Completing the square for Be₂H₃¹⁰⁺ as a piece of the square lattice

Nuclei 1–5, of charges 1, 4, 1, 1, 4, are fixed in the xy plane at (0,0), (0,1), (1,1), (2,0) and (2,1), in units of 0.6. An electron in ℝ³, at distances r₁, …, r₅ from them, has H = −½Δ − 1/r₁ − 4/r₂ − 1/r₃ − 1/r₄ − 4/r₅ in atomic units. We bound its ground energy E from below by an inequality that holds point by point.

Bounds are rounded outwards (lower ones down, upper ones up), and the proved floor on W also leaves a small margin. Gaps, and the percentages of them closed, come from the printed numbers.

For any real vector field F, ‖∇ψ + Fψ‖² ≥ 0 shows that E is at least the infimum of W = V + ½div F − ½|F|², V being H's potential. With unit vectors uᵢ pointing away from the nuclei, div uᵢ = 2/rᵢ. So F = u₁ + 4u₂ + u₃ + u₄ + 4u₅ cancels V exactly, but reaches |F| = 11 far away and proves only E ≥ −60.5.

The point group C₂v makes the sites within {1,4} and {2,5} equivalent. The distances are
site | to 1 | to 2 | to 3 | to 4 | to 5
1 | 0 | 0.6 | 0.849 | 1.2 | 1.34
2 | 0.6 | 0 | 0.6 | 1.34 | 1.2
3 | 0.849 | 0.6 | 0 | 0.849 | 0.6

Keep those cusps but let F = Σ fᵢuᵢ weaken with tᵢ = rᵢ/(rᵢ + 0.8). Then V + ½div F = Σ [(fᵢ − Zᵢ)/rᵢ + ½uᵢ·∇fᵢ], Zᵢ being the charges. Tuning the coefficients, and then searching among round ones nearby, gives
f₁ = 1 − 4t₁ − 3.5t₁² + 3t₁t₂ + 7t₁t₄ − 1.5t₁t₅,
f₂ = 4 + t₂ + 1.5t₂² + 7.5t₂t₁ − t₂t₃ − 3t₂t₄ + 4.5t₂t₅,
f₃ = 1 − 9.5t₃ − 11t₃² − 3t₃(t₁+t₄) − t₃(t₂+t₅),
and the others by symmetry. Far away every t is 1, so Σ fᵢ = 2×2 + 2×14.5 + (−27.5) = 5.5 and W = −15.125. At some nearer points, in floating point, with W from the two rounded columns before it:
point | all tᵢ | all fᵢ | V + ½div F | ½F² | W
centroid | 0.47 0.45 0.23 0.47 0.45 | 0.21 6.48 −2.63 0.21 6.48 | −14.629 | 1.937 | −16.566
midway 1–2 | 0.27 0.27 0.46 0.61 0.61 | 0.78 5.07 −7.23 −0.70 7.90 | −10.505 | 5.055 | −15.560
midway 2–3 | 0.46 0.27 0.27 0.57 0.53 | 0.29 5.42 −3.47 0.06 7.01 | −12.820 | 1.972 | −14.792
midway 1–3 | 0.35 0.35 0.35 0.54 0.54 | 0.59 5.59 −4.85 −0.28 7.29 | −12.920 | 3.797 | −16.717
midway 1–4 | 0.43 0.51 0.43 0.43 0.51 | 0.26 6.88 −6.64 0.26 6.88 | −11.958 | 4.773 | −16.731
At a nucleus W stays finite, but can depend on the direction of approach: −14.65 ± 2.36 at 1, −16.24 ± 0.52 at 2 and −16.73 ± 0.28 at 3. The lowest value that a search finds is −17.20, at the distances 0.94, 0.34, 0.65, 1.5, 1.2 from the nuclei. Points prove nothing between them, so interval arithmetic covers space, up to symmetry, with about 300000 boxes, and proves W ≥ −17.3 in all of them and beyond. Hence E ≥ −17.3.

W is concave in the coefficients, so tuning them is a convex problem. The proved floors below come from unrounded coefficients, tuned with a penalty on their size and a margin far away to spare boxes; the last column is the optimum without those, on sample points and uncertified. If ten million boxes give no proof, the penalty is raised, and the table counts only the last try. Gaps are measured from the top of −16.186 ≤ E ≤ −16.110, which 14 Sturmian shells give in 5.0 s.
terms in fᵢ | coefficients | E ≥ | gap/(−E) | boxes | time | optimum
tᵢ | 3 | −21.7 | 35% | 7000 | 0.4 s | −21.6
up to tᵢ² | 6 | −18.3 | 14% | 200000 | 1.1 s | −18.1
up to tᵢ⁴ | 12 | −17.4 | 8.0% | 70000 | 1.3 s | −17.3
up to tᵢ², tᵢtⱼ | 16 | −16.61 | 3.1% | 3000000 | 18 s | −16.44
up to tᵢ³, tᵢtⱼ | 19 | −16.54 | 2.7% | 2000000 | 15 s | −16.41
up to tᵢ⁴, tᵢtⱼ, tᵢ²tⱼ, tᵢtⱼ² | 42 | −16.33 | 1.4% | 8000000 | 48 s | −16.20

From the optimum −18.1, two more powers of tᵢ close 40% of the gap, and the products tᵢtⱼ instead close 83%. Leaving out one product and its symmetric partners lowers the optimum −16.44 to −16.63 for t₁t₂ (0.6 apart), −16.63 for t₂t₃ (0.6 apart), −16.55 for t₁t₅ (1.34 apart) and −16.51 for t₁t₄ (1.2 apart), but widens the fourth row's optimal gap by under a fifth for t₁t₃ (0.849 apart) or t₂t₅ (1.2 apart).